A one-dimensional complex A₄B₂ with contact forces

The real line holds four bosons A of mass 4 and charge −1 and two bosons B of mass 1 and charge 6. H = Σpᵢ²/2mᵢ + Σgᵢⱼδ(xᵢ − xⱼ) over 15 pairs (ħ = 1), with the charges' products g(AA) = 1, g(AB) = −6 and g(BB) = 36. Is A₄B₂ stable, and where is the bottom E of its spectrum?

Decimal bounds are rounded outwards (lower ones down, upper ones up). Percentages come from the printed bounds.

A pair of reduced mass μ has the cusp exp(−κ|x|), with κ = −μg: κ(AA) = −1 × 2 = −2, κ(AB) = 6 × 4/5 = 24/5 and κ(BB) = −36 × 1/2 = −18. So AB is bound at −½ × 24/5 × 6 = −72/5.

Hall–Post: the internal kinetic energy is the sum of the pairs' relative ones with weights (mᵢ + mⱼ)/18, and each weight divides that pair's energy. Dropping the AA and BB repulsion leaves E ≥ −8 × (72/5)/(5/18) = −10368/25 = −414.7200.

Barta: E is at least the least Hψ/ψ of any positive ψ. The product ψ of the 15 cusps cancels every δ, and decays in each gap at the rate a = Σκ of the pairs spanning it. With vᵢ = −∂ᵢ ln ψ/mᵢ, the nine orderings up to reflection have
ordering | a | v | Hψ/ψ = −Σ½mv²
AAAABB | 18/5, 56/5, 114/5, 192/5, 6/5 | −9/10, −19/10, −29/10, −39/10, 186/5, 6/5 | −18718/25
AAABAB | 18/5, 56/5, 114/5, −24/5, 6/5 | −9/10, −19/10, −29/10, 138/5, −3/2, 6/5 | −10294/25
AAABBA | 18/5, 56/5, 114/5, −24/5, 18/5 | −9/10, −19/10, −29/10, 138/5, −42/5, 9/10 | −11086/25
AABAAB | 18/5, 56/5, −34/5, −24/5, 6/5 | −9/10, −19/10, 18, −1/2, −3/2, 6/5 | −4414/25
AABABA | 18/5, 56/5, −34/5, −24/5, 18/5 | −9/10, −19/10, 18, −1/2, −42/5, 9/10 | −5206/25
AABBAA | 18/5, 56/5, −34/5, 56/5, 18/5 | −9/10, −19/10, 18, −18, 19/10, 9/10 | −8542/25
ABAAAB | 18/5, −24/5, −34/5, −24/5, 6/5 | −9/10, 42/5, 1/2, −1/2, −3/2, 6/5 | −1078/25
ABAABA | 18/5, −24/5, −34/5, −24/5, 18/5 | −9/10, 42/5, 1/2, −1/2, −42/5, 9/10 | −374/5
BAAAAB | 6/5, −24/5, −34/5, −24/5, 6/5 | −6/5, 3/2, 1/2, −1/2, −3/2, 6/5 | −286/25
The least value, in AAAABB, proves E ≥ −18718/25 = −748.7200. The rate between A₂B and A₂B is −34/5, so ψ is not normalizable and is no trial state.

The v need not be a gradient. Squaring ∂ᵢ + mᵢvᵢ proves E ≥ −max Σ½mv² whenever the separation speeds of two neighbours, before and after their exchange, add up to at least −2g: −2 for AA, 12 for AB and −72 for BB. The optimum rounds to this, with v reversed and negated in mirror images.
ordering | v | Σ½mv²
AAAABB | 0, −0.2, −1.2, −2.2, 14.36, 0 | 115.7448
AAABAB | −1.35, −2.35, −3.35, 7.85, 3.29, 7.24 | 115.80325
AAABBA | −0.05, −1.05, −2.05, 12.59, −6.44, 1.61 | 115.79005
AABAAB | −2.94, −3.94, 1.69, 2.49, 1.49, 9.91 | 115.7069
AABABA | −3.21, −4.21, 3.81, 1.17, 1.36, 4.94 | 115.78425
AABBAA | −0.76, −1.76, 10.05, −10.06, 1.75, 0.75 | 115.70345
ABAAAB | −4.57, −4.35, 2.02, 1.02, 0.02, 10.43 | 115.8659
ABAABA | −5.07, −3.48, 0.5, −0.5, 3.48, 5.07 | 115.93
BAAAAB | −10.28, 1.5, 0.5, −0.5, −1.5, 10.28 | 115.6784
In AAAABB, for instance, AA has 2 × (−0.2) = −0.4, AA has 2 × (−1) = −2, AB has 16.56 − 4.56 = 12 with AAABAB and BB has 2 × (−14.36) = −28.72. Hence E ≥ −115.93.

For an upper bound, let the rate in a gap depend freely on the two groups that it separates: a = 8.7 for A–A₃B₂, 7.9 for B–A₄B, 15.4 for A₂–A₂B₂, 8 for AB–A₃B, 29.5 for B₂–A₄, 22.6 for A₃–AB₂ and 7.3 for A₂B–A₂B.
ordering | probability | v | Σ½mv² | contacts Σga
AAAABB | 0.0131 | −2.175, −1.675, −1.8, −1.725, 21.6, 7.9 | 292.0 | 8.7 + 15.4 + 22.6 − 177 + 284.4 = 154.1
AAABAB | 0.0482 | −2.175, −1.675, −1.8, 14.6, 0.025, 7.9 | 159.3 | 8.7 + 15.4 − 135.6 − 48 − 47.4 = −206.9
AAABBA | 0.0437 | −2.175, −1.675, −1.8, 14.6, −0.7, 2.175 | 137.8 | 8.7 + 15.4 − 135.6 + 288 − 52.2 = 124.3
AABAAB | 0.1491 | −2.175, −1.675, 8.1, −0.175, 0.025, 7.9 | 79.15 | 8.7 − 92.4 − 43.8 + 8 − 47.4 = −166.9
AABABA | 0.1354 | −2.175, −1.675, 8.1, −0.175, −0.7, 2.175 | 57.65 | 8.7 − 92.4 − 43.8 − 48 − 52.2 = −227.7
AABBAA | 0.0352 | −2.175, −1.675, 8.1, −8.1, 1.675, 2.175 | 95.76 | 8.7 − 92.4 + 262.8 − 92.4 + 8.7 = 95.4
ABAAAB | 0.2870 | −2.175, 0.7, 0.175, −0.175, 0.025, 7.9 | 41.04 | −52.2 − 48 + 7.3 + 8 − 47.4 = −132.3
ABAABA | 0.1303 | −2.175, 0.7, 0.175, −0.175, −0.7, 2.175 | 19.54 | −52.2 − 48 + 7.3 − 48 − 52.2 = −193.1
BAAAAB | 0.1580 | −7.9, −0.025, 0.175, −0.175, 0.025, 7.9 | 62.54 | −47.4 + 8 + 7.3 + 8 − 47.4 = −71.5
The unrounded entries give E ≤ −64.6168, and sums of 3, 8 and 24 such functions, which lack in–out correlation between identical particles, give −68.4537, −70.5321 and −71.7815 (0.99 s).

Against E ≤ −71.7815, relative gaps are 478% for Hall–Post, 943% for Barta and 61% for the unrounded v, whose bound is −115.7694 (10 ms). Dropping the AA repulsion lowers that to −136.696. Dropping the BB repulsion lowers that to −174.388.

The same bound on the fragments gives thresholds of at least −82.3945 for A + A₃B₂, at least −75.3730 for B + A₄B, at least −69.1288 for AB + A₃B, at least −67.6280 for A₂B + A₂B, at least −50.3841 for A₂ + A₂B₂, at least −21.6143 for A₃ + AB₂ and 0 for B₂ + A₄. The upper bound is not below the value for A + A₃B₂, so stability is left open.